Band minimum with anisotropic spin–orbit coupling, in an oblique lattice with plane group p1

A spin-½ particle in the infinite plane has H = p² + 0.3 p₁σy − 0.15 p₂σx + V, where p₁ and p₂ are the components of −i∇ along ∇x and across it (on the side of ∇y), and

V = −0.3 C₁ − 0.2 C₂ − 0.1 C₃
C₁ = cos x
C₂ = cos(x − y)
C₃ = sin(x + y)

The coordinates are the phases bᵢ·r of the cell's reciprocal basis, so ∇² = ∂x² + 0.5∂x∂y + 1.25∂y², with energies in units of ħ²b₁²/2m. Reciprocal vectors G = (h, j) have integer entries, and |G|² = h² + 0.5hj + 1.25j². Bound its least energy E₁ over all Bloch vectors. Γ is the point k = 0.

Bounds are rounded outwards (lower ones down, upper ones up), and squared distances are rounded up. Percentages come from the printed numbers.

Term by term V ≥ −(0.3×1 + 0.2×1 + 0.1×1) = −0.6, and subdividing the cell proves V ≥ v = −0.558. First bound E₀, the least energy of p² + V, whose eigenfunction is positive and so fully symmetric.

function | t = p² | mean square
f₁ = 1 | 0 | 1
f₂ = cos x | 1 | 1/2
f₃ = cos y | 1.25 | 1/2
f₄ = sin y | 1.25 | 1/2
f₅ = cos(x − y) | 1.75 | 1/2
f₆ = sin(x + y) | 2.75 | 1/2
f₇ = cos 2x | 4 | 1/2
f₈ = cos(2x − y) | 4.25 | 1/2
f₉ = sin(2x + y) | 6.25 | 1/2

C₁f₁ = f₂
C₂f₁ = f₅
C₃f₁ = f₆
Vf₁ = −0.3 f₂ − 0.2 f₅ − 0.1 f₆
C₁f₂ = (1/2) f₁ + (1/2) f₇
C₂f₂ = (1/2) f₃ + (1/2) f₈
C₃f₂ = (1/2) f₄ + (1/2) f₉
Vf₂ = −0.15 f₁ − 0.1 f₃ − 0.05 f₄ − 0.15 f₇ − 0.1 f₈ − 0.05 f₉

Orthogonal to f₁ and f₂, p² + V ≥ t + v ≥ 1 − 0.558 = 0.442. So E = −0.062 is a lower bound if the Schur complement of p² + V − E on f₁ and f₂ is nonnegative. Each other function lowers that by at most the product of its couplings over t + v − E, which leaves [[a, b], [b, c]], with
a = 0.062 − 0.02/1.254 − 0.005/2.254 ≥ 0.0438
c = 0.531 − 0.00625/0.754 − 0.01125/3.504 − 0.005/3.754 − 0.00125/5.754 ≥ 0.5179
b = −0.15
As a > 0 and ac ≥ b², E₀ ≥ −0.062. From above, f₁ + u f₂ has energy (−0.3 u + 0.5 u²)/(1 + 0.5 u²), and u = 0.29 gives E₀ ≤ −0.043. More functions give −0.05693 ≤ E₀ ≤ −0.05692.

Without V the least energy is min [p² − 0.3 |p|] = −0.0225, so E₁ ≥ −0.5805. Multiplying the minimizing spinor plane wave by that eigenfunction gives E₁ ≤ E₀ − 0.0225 ≤ −0.0794. Completing squares, H = (p₁ + 0.15σy)² + (p₂ − 0.075σx)² − 0.028125 + V. A gauge field, even a matrix one, can't bring the kinetic energy below that of the spinor's modulus, so this diamagnetic inequality gives E₁ ≥ E₀ − 0.028125 ≥ −0.0851. Or give a share s of p² to the spin terms and the rest to V, and add the two parts' least energies. These rows include the best of s = 0.1, 0.2, …, 0.9:

s | spin part ≥ | lattice part ≥ | E₁ ≥
0.2 | −0.1125 | −0.0703 | −0.1828
0.4 | −0.0563 | −0.0915 | −0.1478
0.6 | −0.0375 | −0.1294 | −0.1669

The equal energies at ±k (time reversal) leave 1/2 of the zone, a polygon with corners (5/38, −10/19), (−5/38, 10/19), (23/38, −8/19), (15/38, 8/19) and (15/38, −11/19). Keep 82 spinor waves, and use H ≥ p² − 0.3 |p| − 0.558 on the rest, with |p| ≥ |G| − max |k|, in a Schur complement at energy 0.5, to get a lower matrix. Cut the domain into cells, and let μ be the lower matrix's least eigenvalue at k, which is at most the lowest band there. For any point c, μ − |k − c|² is concave in k, so its least value at the corners bounds the whole cell. With rounded entries, eight triangles give E₁ ≥ −0.0886:

corners | μ there | c | squared distance to c | least difference
(0, 0), (−5/38, 10/19), (15/76, 4/19) | −0.0611, 0.1452, −0.0290 | (0.04, 0.1) | 0.0161, 0.2201, 0.0488 | −0.0778
(5/38, −10/19), (0, 0), (5/19, −1/19) | 0.1452, −0.0611, −0.0688 | (0.15, −0.1) | 0.2315, 0.0275, 0.0183 | −0.0886
(5/38, −10/19), (23/38, −8/19), (5/19, −1/19) | 0.1452, 0.1571, −0.0688 | (0.24, −0.14) | 0.2193, 0.1809, 0.0111 | −0.0799
(5/38, −10/19), (23/38, −8/19), (15/38, −11/19) | 0.1452, 0.1571, 0.1571 | (0.36, −0.48) | 0.0602, 0.0718, 0.0118 | 0.0850
(15/76, 4/19), (−5/38, 10/19), (15/38, 8/19) | −0.0290, 0.1452, 0.1571 | (0.19, 0.22) | 0.0002, 0.1715, 0.1131 | −0.0292
(5/19, −1/19), (0, 0), (15/76, 4/19) | −0.0688, −0.0611, −0.0290 | (0.15, 0.02) | 0.0153, 0.0245, 0.0522 | −0.0856
(5/19, −1/19), (15/76, 4/19), (15/38, 8/19) | −0.0688, −0.0290, 0.1571 | (0.28, 0.02) | 0.0075, 0.0444, 0.2373 | −0.0802
(5/19, −1/19), (23/38, −8/19), (15/38, 8/19) | −0.0688, 0.1571, 0.1571 | (0.34, 0) | 0.0114, 0.2362, 0.2362 | −0.0802

Ritz's value at about (0.150, 0.0005), found by the bisection below, gives E₁ ≤ −0.079547. The slack is the distance to the best upper bound, as a share of E₀ − E₁ ≈ 0.0226. Now bisect the worst cell repeatedly, each half keeping its parent's bound if that is better. Here the corner values and distances aren't rounded.

method | E₁ ≥ | slack | time
diamagnetic | −0.0851 | 25% | –
sharing, s = 0.4 | −0.1478 | 302% | –
three triangles | −0.1980 | 524% | 19 ms
eight triangles | −0.0875 | 35% | 70 ms
30 triangles | −0.079584 | 0.16% | 0.3 s
120 triangles | −0.079548 | 0.0044% | 1.2 s

So −0.079548 ≤ E₁ ≤ −0.079547. At Γ the band is at least −0.0611, so the minimum isn't there. The spin terms gain between 1.00 and 1.01 times what they do without V. At other couplings:

spin–orbit terms times | E₀ − E₁ | without V | a near-best k
0.5 | [0.0056, 0.0057] | 0.0056 | (0.08, 0.0001)
1 | [0.0226, 0.0227] | 0.0225 | (0.15, 0.0005)
1.5 | [0.0509, 0.0510] | 0.0506 | (0.23, 0.0008)